A Delsarte–Yudin test of an eigenspace embedding of the triangular graph T(8) with all antipodes as a ground state of 1/r² on S¹⁹

N = 56 classical particles lie on the unit sphere in ℝ²⁰, and r is the chord between two. The energy E sums 1/r² over all 1540 pairs, and E₀ is its minimum. The candidate is the vertices of the triangular graph T(8), which is distance-regular with intersection array {12, 5; 1, 4}, projected on the eigenspace −2 of its adjacency matrix and normalized, together with their negatives.

Bounds are rounded outwards (lower ones down, upper ones up). Unlike other decimals, differences from a bound (also as percentages) use its printed value.

A vertex has 12, 15 others at graph distances 1, 2. The eigenvalue equation for the inner products t_i at distance i reads 12t₁ = −2, 1 + 6t₁ + 5t₂ = −2t₁, so they are −1/6, 1/15. Their squares sum to 7/5 over all vertices, which confirms the dimension 28/(7/5) = 20. The negatives repeat each count with the opposite sign.

With t = x·y = 1 − r²/2, a pair has f(t) = 1/(2 − 2t). The zonal polynomials of S¹⁹ are P₁ = t, P₂ = (20t² − 1)/19, P₃ = (22t³ − 3t)/19, P₄ = (176t⁴ − 44t² + 1)/133, … Decimals are calculated from unrounded values, and then rounded.
t | partners n | f | P₂ | P₃ | P₄
−1 | 1 | 1/4 | 1 | −1 | 1
−1/6 | 12 | 3/7 | −4/171 | 43/2052 | −1/1539
−1/15 | 15 | 15/32 | −41/855 | 653/64125 | 5843/961875
1/15 | 15 | 15/28 | −41/855 | −653/64125 | 5843/961875
1/6 | 12 | 3/5 | −4/171 | −43/2052 | −1/1539
So E/N = ½ Σ n f = 30979/2240. The candidate's structure factors S_k = 1 + Σ n P_k are S₁ = 0, S₂ = 0, S₃ = 0, S₄ = 46312/21375, so it's a 3-design. Any configuration's S_k are sums of squares, and for h = Σ c_k P_k,
2E/N = 56c₀ − h(1) + Σ n (f − h) + Σ_(k≥1) c_k S_k.
A bound needs h ≤ f and c₁, c₂, … ≥ 0.

In an ideal 3-design, the 55 partners would have Σt = −1, Σt² = 9/5, Σt³ = −1. Gauss quadrature puts them at the roots of 175t² + 95t − 4, that is at −0.5821, 0.0393, with weights 5.08, 49.92. Let h touch f nearby. The divided differences of f at −7/12, −7/12, 1/15, 1/15 are
order 0: 6/19, 6/19, 15/28, 15/28
order 1: 72/361, 45/133, 225/392
order 2: 540/2527, 675/1862
order 3: 4050/17689
Newton's products expand as
t + 7/12 = 7/12 + P₁
(t + 7/12)² = 281/720 + (7/6) P₁ + (19/20) P₂
(t + 7/12)²(t − 1/15) = 349/10800 + (351/880) P₁ + (209/200) P₂ + (19/22) P₃
So h = 74001/141512 + 0.5400756 P₁ + (1647/3724) P₂ + (2025/10241) P₃. The slack f − h = (4050/17689)(t + 7/12)²(t − 1/15)²/(1 − t) is nonnegative on [−1, 1). Hence E₀/N ≥ (56c₀ − h(1))/2 = (56 × 74001/141512 − 453/266)/2, and
13.7905 ≤ E₀/N ≤ 13.8300.

These bounds differ by 0.0395, which is 5.4% of the 0.729 saved over random positions. Of the slack, 28.7% comes from t = −1, 28.3% from t = −1/6, 19.4% from t = −1/15 and 23.6% from t = 1/6. The candidate is not a ground state: numerical descent reaches a verified E/N ≤ 13.8220, which is below the candidate's E/N by 0.00791, or 20% of the gap. So 13.7905 ≤ E₀/N ≤ 13.8220.

Lower degrees give 13.50 (degree 1, contacts at −0.018) and 13.72 (degree 2, contacts at −1, 0.015).